Testing second-order perturbation theory for a particle on the 3-sphere

(a) A particle on the unit 3-sphere has H = −∇² + V with V = (1/2) cos θ − 2 cos²θ (ħ²/2m = 1), where θ is the angle from a pole. E₀ is its lowest energy. Let C be the energy through second order in P = V. First order is too high and the second-order term is negative, which suggests E₀ ≥ C. Prove or refute this.
(b) As in (a), with V = (1/2) cos θ − 6 cos²θ.

Bounds are rounded outwards (lower ones down, upper ones up), and in the proof C is rounded towards E₀. Gaps and percentages come from the rounded numbers as printed.

(a) The ground state has no node, so work among functions of θ alone. Here ∇²ψ = ψ″ + 2ψ′ cot θ, with weight sin²θ. With c = cos θ ∈ [−1, 1], V = c/2 − 2c².

Without P = c/2 − 2c² the state is φ = 1, at energy 0. Averaging over the normalized measure, ⟨cⁿ⁺²⟩/⟨cⁿ⟩ = (n + 1)/(n + 4) and odd moments vanish, so ⟨c²⟩ = 1/4 and ⟨c⁴⟩ = 1/8. Then the first order is ⟨−2c² + c/2⟩ = −1/2. The correction gφ solves −∇²g = 2c² − c/2 − 1/2, and matching powers gives g = c²/4 − c/6. The second order is
  ⟨g(P + 1/2)⟩ = ⟨−c⁴/2 + 11c³/24 + c²/24 − c/12⟩ = −1/16 + 1/96 = −5/96
so C = −1/2 − 5/96 = −53/96 > −0.5521.

Take ψ = 1 − c/4 + c²/4, so that ψ′ = (1/4 − c/2) sin θ. Averaging over the normalized measure, ⟨cⁿ⁺²⟩/⟨cⁿ⟩ = (n + 1)/(n + 4) and odd moments vanish, so ⟨c²⟩ = 1/4, ⟨c⁴⟩ = 1/8 and ⟨c⁶⟩ = 5/64. Then
  norm = ⟨c⁴/16 − c³/8 + 9c²/16 − c/2 + 1⟩ = 1/128 + 9/64 + 1 = 147/128
  kinetic = ⟨−c⁴/4 + c³/4 + 3c²/16 − c/4 + 1/16⟩ = −1/32 + 3/64 + 1/16 = 5/64
  potential = ⟨−c⁶/8 + 9c⁵/32 − 19c⁴/16 + 41c³/32 − 9c²/4 + c/2⟩ = −5/512 − 19/128 − 9/16 = −369/512
and E₀ ≤ (5/64 − 369/512)/(147/128) = −47/84 < −0.5595. That is less than C, so the claim is false.

A valid lower bound. For real W(θ), integrating ‖ψ′ + Wψ‖² by parts gives H = A†A + U, with A = d/dθ + W and U = V + div W − W², where div W = W′ + 2W cot θ. As A†A ≥ 0, E₀ ≥ inf U, and a number lies under U if the difference can be written with no negative term. With W = (bc + a) sin θ, U = b²c⁴ + 2abc³ + (a² − b² + 4b − 2)c² + (−2ab + 3a + 1/2)c − a² − b, and inf U is largest near a = −0.211 and b = 0.514. For W = (c/2 − 1/5) sin θ,
  div W = 2c² − 3c/5 − 1/2 and W² = −c⁴/4 + c³/5 + 21c²/100 − c/5 + 1/25
  U = c⁴/4 − c³/5 − 21c²/100 + c/10 − 27/50
  U + 241/400 = c⁴/4 − c³/5 − 21c²/100 + c/10 + 1/16 = (1/4)(c² − 2c/5 − 1/2)² ≥ 0
so E₀ ≥ −241/400 = −0.6025.

So −0.6025 ≤ E₀ ≤ −0.5595, a gap of 2.2% of the zero-point energy (1.94). Numerically (uncertified) E₀ ≈ −0.56128. On the same scale the lower bound misses it by 2.1%, and the upper by 0.092%. C ≈ −0.55208 lies above the numerical E₀ by 0.47% of that scale.

(b) With c = cos θ ∈ [−1, 1], V = c/2 − 6c².

Without P = c/2 − 6c² the state is φ = 1, at energy 0. Averaging over the normalized measure, ⟨cⁿ⁺²⟩/⟨cⁿ⟩ = (n + 1)/(n + 4) and odd moments vanish, so ⟨c²⟩ = 1/4 and ⟨c⁴⟩ = 1/8. Then the first order is ⟨−6c² + c/2⟩ = −3/2. The correction gφ solves −∇²g = 6c² − c/2 − 3/2, and matching powers gives g = 3c²/4 − c/6. The second order is
  ⟨g(P + 3/2)⟩ = ⟨−9c⁴/2 + 11c³/8 + 25c²/24 − c/4⟩ = −9/16 + 25/96 = −29/96
so C = −3/2 − 29/96 = −173/96 > −1.803.

Take ψ = 1 − c/2 + c², so that ψ′ = (1/2 − 2c) sin θ. Averaging over the normalized measure, ⟨cⁿ⁺²⟩/⟨cⁿ⟩ = (n + 1)/(n + 4) and odd moments vanish, so ⟨c²⟩ = 1/4, ⟨c⁴⟩ = 1/8 and ⟨c⁶⟩ = 5/64. Then
  norm = ⟨c⁴ − c³ + 9c²/4 − c + 1⟩ = 1/8 + 9/16 + 1 = 27/16
  kinetic = ⟨−4c⁴ + 2c³ + 15c²/4 − 2c + 1/4⟩ = −1/2 + 15/16 + 1/4 = 11/16
  potential = ⟨−6c⁶ + 13c⁵/2 − 14c⁴ + 57c³/8 − 13c²/2 + c/2⟩ = −15/32 − 7/4 − 13/8 = −123/32
and E₀ ≤ (11/16 − 123/32)/(27/16) = −101/54 < −1.870. That is less than C, so the claim is false.

A valid lower bound. With W = (kc² + bc + a) sin θ, U = k²c⁶ + 2bkc⁵ + (2ak + b² − k²)c⁴ + (2ab − 2bk + 5k)c³ + (a² − 2ak − b² + 4b − 6)c² + (−2ab + 3a − 2k + 1/2)c − a² − b, and inf U is largest near a = −0.283, b = 1.57 and k = 0.256. For W = (c²/4 + 8c/5 − 3/10) sin θ,
  div W = 5c³/4 + 32c²/5 − 7c/5 − 8/5 and W² = −c⁶/16 − 4c⁵/5 − 939c⁴/400 + 44c³/25 + 58c²/25 − 24c/25 + 9/100
  U = c⁶/16 + 4c⁵/5 + 939c⁴/400 − 51c³/100 − 48c²/25 + 3c/50 − 169/100
  U + 17/8 = (c + 2/3)²[(c − 2/3)²[(c + 1)(c/16 + 59/80) + 857/3465] + (32761/23100)(c − 647/1086)²] + (1/16)(c − 98/675)² + 6247/405000 ≥ 0
so E₀ ≥ −17/8 = −2.125.

So −2.125 ≤ E₀ ≤ −1.870, a gap of 5.5% of the zero-point energy (4.61). Numerically (uncertified) E₀ ≈ −1.8883. On the same scale the lower bound misses it by 5.1%, and the upper by 0.40%. C ≈ −1.8021 lies above the numerical E₀ by 1.9% of that scale.